Spin conditions in density-matrix bounds: BrCB, (8e, 7o)

The model geometry, chosen for the triplet, is linear, with these bond lengths in Å: B–C 1.36; C–Br 1.77. H is the Coulomb Hamiltonian of 8 electrons in the 7 natural orbitals of a CASSCF/cc-pVDZ solution, averaged equally over ³B₁ and ¹B₁, with 19 inner orbitals (12 a₁, 1 a₂, 3 b₁, 3 b₂) kept full. This finite model is defined by its integrals in double precision, and its lower bounds say nothing about the continuum.

Orbitals (C2v labels; main atomic weights):
1 (b₂), 2 (b₁): Br 4pπ
3 (b₂): π(B–C); C 2p 58%, B 2p 41%
4 (a₁): σ on B; B 2p 50%, B 2s 49%
5 (b₁): mixed π; C 2p 61%, B 2p 29%
6 (b₂): π*(B–C); B 2p 59%, C 2p 39%
7 (b₁): π*(B–C); B 2p 68%, C 2p 28%

The determinant Φ with occupations |2221100⟩ and unpaired spins up lies at −2634.7510 hartree. E is H's lowest triplet eigenvalue, in millihartree (mEh) from there, and −E will be called the correlation energy. How much does each way of imposing the spin tighten the lower bound, and can the bounds order the triplet and the singlet of this H?

Energy bounds are rounded outwards (lower ones down, upper ones up). The gaps and percentages that follow come from the printed numbers.

⟨H⟩ is linear in the one- and two-electron density matrices (the moments), so its minimum under conditions that every state obeys is a lower bound, here certified in interval arithmetic. The minimizing moments are called the optimum. With annihilators a, occupations n = a†a and their total N, ⟨B†B⟩ ≥ 0 for any linear combination B of monomials aa (D), a†a† (Q) or a†a (G). For aaa (T1) or a†aa (T2), the three-electron terms cancel in ⟨B†B + BB†⟩ ≥ 0. T2′ is ⟨B†B + CC†⟩ ≥ 0, where C is of type a†aa and B adds single annihilators to it.

Full CI (147 ³B₁ functions) gives a state Ψ with the leading weights |2221100⟩ 0.936, |2201120⟩ 0.023, |2211011⟩ 0.017, |2211110⟩ 0.015, |2221001⟩ 0.0051, |2111111⟩ 0.00086 and occupations 1.999, 1.996, 1.920, 1.000, 0.979, 0.080, 0.026. Another triplet lies only about 2.2 mEh higher, so an optimum may resemble a mixture of states more than Ψ. Ψ proves E ≤ −43.854 and is numerically exact, so a lower bound's gap to that is its own slack. The lowest singlet (¹B₁, led by |2221100⟩ 0.930, |2201120⟩ 0.026) is at most −21.501, the lowest quintet (⁵B₁, led by |2211110⟩ 0.984, |1221110⟩ 0.011) is at most 132.6 and the lowest septet (⁷B₁, led by |2111111⟩ 0.9966, |1111121⟩ 0.0034) is at most 593.9.

With only ⟨X(N − 8)⟩ = 0, for X = 1 or a†a, every spin is admitted. ⟨X(S_z − 1)⟩ = 0 admits every S ≥ 1. ⟨S²⟩ = 2 on spin-averaged moments admits mixtures, such as 2/3 singlet and 1/3 quintet (2/3×0 + 1/3×6 = 2). Those trial states give 2/3×(−21.501) + 1/3×132.6 ≈ 29.9, which is above E, so this mixture does no harm. One can also fix ⟨S²⟩ together with any S_z of the triplet. In the top component, S_z = 1, which is Ψ's and has 5 ↑ and 3 ↓ electrons, ⟨S₋S₊⟩ = 2 − 1×2 = 0, so ⟨XS₊⟩ = 0 as well.

Lower bounds on E, with gaps over the correlation energy (– was not run):
imposed | moments | DQG | DQG+T1 | DQG+T1+T2′ | seconds | ⟨S²⟩ at DQG
no spin | 239 | −61.96 (41%) | −56.35 (28%) | −46.09 (5.1%) | 0.2/0.5/1.9 | 2.03
S², averaged | 239 | −61.90 (41%) | −54.58 (24%) | −45.87 (4.6%) | 0.2/0.4/1.7 | 2.00
S_z = 1 alone | 585 | −46.80 (6.7%) | −44.940 (2.5%) | – | 0.7/1.4 | 2.02
S², S_z = 0 | 585 | −61.07 (39%) | −52.96 (21%) | – | 0.6/1.2 | 2.00
S², S_z = 1, S₊ | 585 | −46.63 (6.3%) | −44.893 (2.4%) | −43.948 (0.21%) | 0.7/1.5/6.8 | 2.00

The top component closes 85% of the averaged DQG gap.

With S_z = 1 alone, the DQG optimum breaks ⟨XS₊⟩ = 0 for X = a†₃↓a₃↑.
term of XS₊ | Ψ | that optimum
a†₁↑a†₃↓a₃↑a₁↓ | 0.000 | −0.001
a†₂↑a†₃↓a₃↑a₂↓ | 0.000 | −0.001
n₃↓ − n₃↑n₃↓ | 0.008 | 0.010
a†₃↓a†₄↑a₄↓a₃↑ | −0.003 | −0.002
a†₃↓a†₅↑a₅↓a₃↑ | 0.001 | 0.006
a†₃↓a†₆↑a₆↓a₃↑ | −0.007 | −0.003
a†₃↓a†₇↑a₇↓a₃↑ | 0.002 | 0.002
sum | 0.001 (0 before rounding) | 0.011

Even in the top component, the DQG optimum violates T1, for example on orbitals 2 [Br 4pπ], 5 [mixed π] and 7 [π*(B–C)]. For B = a₇↓a₅↓a₂↓ (braces are anticommutators), {B†, B} = n₂↓n₅↓n₇↓ + (1−n₂↓)(1−n₅↓)(1−n₇↓) = 1 − n₂↓ − n₅↓ − n₇↓ + n₂↓n₅↓ + n₂↓n₇↓ + n₅↓n₇↓ has the mean 0.0001 in Ψ, but −0.0011 in that optimum. Alone, this inequality gives E ≥ −46.59, closing 1.4% of the gap.

There too, the DQG optimum violates T2, for example on orbitals 3 [π(B–C)], 5 [mixed π] and 6, 7 [π*(B–C)]. Take B₁ = a†₅↑a₆↓a₆↑ and B₂ = a†₇↑a₆↓a₃↑.
rounded mean of | Ψ | DQG
{B₁†, B₁} = (1−n₅↑)n₆↑n₆↓ + n₅↑(1−n₆↑)(1−n₆↓) = n₅↑ − n₅↑n₆↑ − n₅↑n₆↓ + n₆↑n₆↓ | 0.9375 | 0.9400
{B₂†, B₂} = n₃↑n₆↓(1−n₇↑) + (1−n₃↑)(1−n₆↓)n₇↑ | 0.0101 | 0.0050
{B₁†, B₂} = −[n₆↓ + (1−n₆↓)]a†₆↑a†₇↑a₅↑a₃↑ = −a†₆↑a†₇↑a₅↑a₃↑ | 0.0778 | 0.0778
In the last column the cross term's size exceeds the Cauchy–Schwarz limit √(0.9400×0.0050) = 0.0686. For B = B₁ − 10B₂, ⟨B†B + BB†⟩ = 0.9400 + 100×0.0050 − 20×0.0778 = −0.1160, against 0.3915 in Ψ. Alone, this 2×2 block gains next to nothing.

With averaged moments, the DQG optimum violates T1, for example on orbitals 3 [π(B–C)] and 6 [π*(B–C)]. For B = a₆↑a₃↓a₃↑, {B†, B} = n₃↑n₃↓n₆↑ + (1−n₃↑)(1−n₃↓)(1−n₆↑) = 1 − n₃↑ − n₃↓ − n₆↑ + n₃↑n₃↓ + n₃↑n₆↑ + n₃↓n₆↑ has the mean 0.001 in the averaged Ψ, but −0.016 in that optimum.

The singlet is bounded with averaged moments and ⟨S²⟩ = 0. With the top component's bounds and the two trial energies, that encloses its height above the triplet.
conditions | singlet ≥ | at least | at most
DQG | −33.17 | −33.17 − (−43.854) = 10.684 | −21.501 − (−46.63) = 25.129
DQG+T1 | −29.91 | −29.91 − (−43.854) = 13.944 | −21.501 − (−44.893) = 23.392
DQG+T1+T2′ | −22.052 | −22.052 − (−43.854) = 21.802 | −21.501 − (−43.948) = 22.447
DQG proves that the triplet is the lower of the two in these orbitals, and the last rung pins the splitting to a width of 0.645, or 2.9% of the trial energies' difference.